Weighted clusters for the spin-1 bilinear-biquadratic model on the CdSO₄ net, J = (1, 1), b = −1

Spins 1 sit on the infinite CdSO₄ net (layers of parallel chains, stacked crosswise). Its 3D cell has two sites (A1, A2), and A1(1,0,0) is A1 shifted by (1,0,0) cells. Each cell's four bonds form two symmetry classes:
class 1, J₁ = 1: A1–A1(1,0,0), A2–A2(0,1,0) (making chains)
class 2, J₂ = 1: A1–A2, A1–A2(0,0,1) (making chains)
H = Σ J [Sᵢ·Sⱼ + b (Sᵢ·Sⱼ)²] counts each bond once, with b = −1 and ħ = 1. Bound the ground-state energy per site, e.

Bounds are rounded outwards (lower ones down, upper ones up), and a tiny safety margin can shift even round values. Gaps and percentages come from the printed numbers.

Let c₁, c₂ be the means of ⟨S·S⟩ over each class and q₁, q₂ those of ⟨(S·S)²⟩ over each class. Then e = c₁ + c₂ − q₁ − q₂. One bond has S·S = −2, −1, 1 at total spin 0, 1, 2, with levels −6, −2, 0. Term by term, e ≥ −2 × 6 = −12.0000.

Any state bounds e from above. These repeat a unit along the given cell vectors, perhaps with commuting or disjoint gates on top, so that interval arithmetic can evaluate them on the infinite lattice.
optimized unit | repeated by | e ≤
four unentangled spins | (1,1,0) (1,−1,0) (0,0,1) | −6 + 10⁻⁶
one 8-site cluster | (2,0,0) (0,2,0) (0,0,1) | −6.3876
one 8-site cluster joined by two 3-site and one 2-site gate | (2,0,0) (1,1,1) (0,2,0) | −6.6026

For Anderson's cluster bound, spread one cell's total couplings, 2 for c₁, 2 for c₂, −2 for q₁ and −2 for q₂, over the matching terms in a cluster, to make an operator W. Averaged over its symmetry copies, ⟨W⟩ = 2e in the ground state, so e ≥ λ/2 for its lowest eigenvalue λ. The weights can be tuned, and other terms added with weights that cancel over equivalent places, since neither changes that average. These are six of 31 clusters tried with tuned weights, each the best trade-off of bound and simplicity in its size range, except V, picked as a weaker contrast:
I, A1 with three of its four neighbours: A1, A1(−1,0,0), A2, A2(0,0,1)
II, A1 with its four neighbours: A1, A1(1,0,0), A1(−1,0,0), A2, A2(0,0,1)
III, A1 with its four neighbours and two further sites: A1, A1(1,0,0), A1(−1,0,0), A2, A2(0,0,1), A1(0,0,1), A1(0,0,−1)
IV, a class-2 bond with its six neighbours: A1, A2, A1(0,0,−1), A2(0,0,1), A1(1,0,0), A1(−1,0,0), A2(0,1,0), A2(0,−1,0)
V, a class-2 bond with two of its six neighbours and four further sites: A1, A2, A1(0,0,−1), A2(0,0,1), A1(1,0,−1), A1(−1,0,−1), A2(0,1,1), A2(0,−1,1)
VI, a class-1 bond with its six neighbours and two further sites: A1, A1(1,0,0), A1(−1,0,0), A1(2,0,0), A1(−2,0,0), A1(3,0,0), A2, A2(1,0,0), A2(0,0,1), A2(1,0,1)

The table has certified lower bounds on e, with the number of free weights in brackets. The gap is from a row's best bound to the best trial state's energy, relative to 3.9359, that state's depth below the infinite-temperature energy −8/3.
cluster | sites | bonds by class | equal weights | tuned weights | added pair terms | added four-site terms | gap | seconds
I | 4 | 1+2 | −8.1003 | none free | none free | none free | 38% | <0.1
II | 5 | 2+2 | −7.2604 | none free | none free | none free | 17% | <0.1
III | 7 | 2+4 | −8.2019 | −7.2497 (2) | −7.2314 (4) | none free | 16% | 0.3
IV | 8 | 4+3 | −7.3344 | −7.2320 (2) | −7.2187 (4) | −7.2184 (7) | 16% | 0.5
V | 8 | 4+3 | −7.7895 | −7.7048 (2) | none free | none free | 28% | 0.5
VI | 10 | 5+4 | −7.9224 | −7.1952 (4) | −7.1511 (12) | not run | 14% | 10
On VI, tuned weights close 55% of the gap from −7.9224 and added pair terms 3.3%. The 7 sites of III beat the 8 of V by 0.4734.

Number the sites of IV from 1 to 8. Each row's terms share its weight evenly.
for | terms | equal weight | mean in a ground state of that W | tuned weight
c₁ | 1–5, 1–6, 2–7, 2–8 | 2 | −1.172 | 2
c₂ | 1–2 | 2/3 | −0.912 | 1.4
c₂ | 1–4, 2–3 | 4/3 | −1.408 | 0.6
q₁ | 1–5, 1–6, 2–7, 2–8 | −2 | 2.389 | −2
q₂ | 1–2 | −2/3 | 2.072 | −0.7
q₂ | 1–4, 2–3 | −4/3 | 2.760 | −1.3
Equal weights let q₂ be 2.072 on 1–2 but 2.760 on the equivalent 1–4. Tuning gives these two terms the weights −0.70 and −0.65, and both means become 2.418 in a mixture of the tuned W's lowest states. For total Sᶻ = 0, 1, 2, 3, 4, W's lowest levels are −14.4648, −14.3532, −14.1254, −13.7612, −13.2330, and no other sector goes below the least of them. With these rounded weights, interval Cholesky factorization proves W ≥ −14.4649, so e ≥ −7.2325. The table's −7.2320 comes from a separate certificate, with the weights tuned to seven decimals.

That optimum still tells apart operators that the lattice makes equivalent. Added terms equalize the set below, the best of up to four tried, using one of the two further free weights.
added terms | mean beforehand | weight
S·S on 1–7, 1–8, 2–5, 2–6 | 0.937 | −1.2
S·S on 3–7, 3–8, 4–5, 4–6 | 0.968 | 1.2
The six earlier weights are now 2, 0.9, 1.1, −2, −1, −1. With this rounding, W ≥ −14.4401, so e ≥ −7.2201, a gain of 0.0124. The table's −7.2187 comes from a separate certificate, with all four free weights tuned to seven decimals.

The best lower bound is the table's entry for VI with added pair terms, whose certificate isn't printed. So −7.1511 ≤ e ≤ −6.6026, which is 0.6026 to 1.1511 below the unentangled state's −6. Diagonalizing 8 sites with periods (1,1,0) (1,−1,1) (1,−1,−1) gives an uncertified −7.2061, which the lower bound rules out for the infinite lattice.
uncertified mean | optimum of cluster VI | best trial state | difference × coefficient in e
c₁ | −1.1875 | −1.0657 | 0.1218
c₂ | −1.1870 | −1.1106 | 0.0764
q₁ | 2.4062 | 2.1832 | 0.2230
q₂ | 2.3703 | 2.2430 | 0.1273
The last column adds up to 0.5485, which is cluster VI's gap.

Retuning cluster IV, without added terms, at other values of b gives these bounds, beside its uncertified means:
b | e ≥ | c₁ | c₂ | q₁ | q₂
−1.75 | −10.8793 | −1.17 | −1.15 | 2.44 | 2.45
−1.5 | −9.6587 | −1.18 | −1.17 | 2.43 | 2.44
−1.25 | −8.4425 | −1.19 | −1.18 | 2.42 | 2.43
−0.75 | −6.0289 | −1.22 | −1.21 | 2.39 | 2.40
−0.5 | −4.8358 | −1.23 | −1.23 | 2.37 | 2.38
0 | −2.5001 | −1.25 | −1.25 | 2.29 | 2.29
Used as a trial state at another b, the original ground state has energy e + (q₁ + q₂)(b + 1), which can't be below that row's bound. Since e ≤ −6.6026, b = 0 gives q₁ + q₂ ≥ (−2.5001 + 6.6026)/1 ≥ 4.102 and b = −1.75 gives q₁ + q₂ ≤ (−10.8793 + 6.6026)/(−0.75) ≤ 5.703.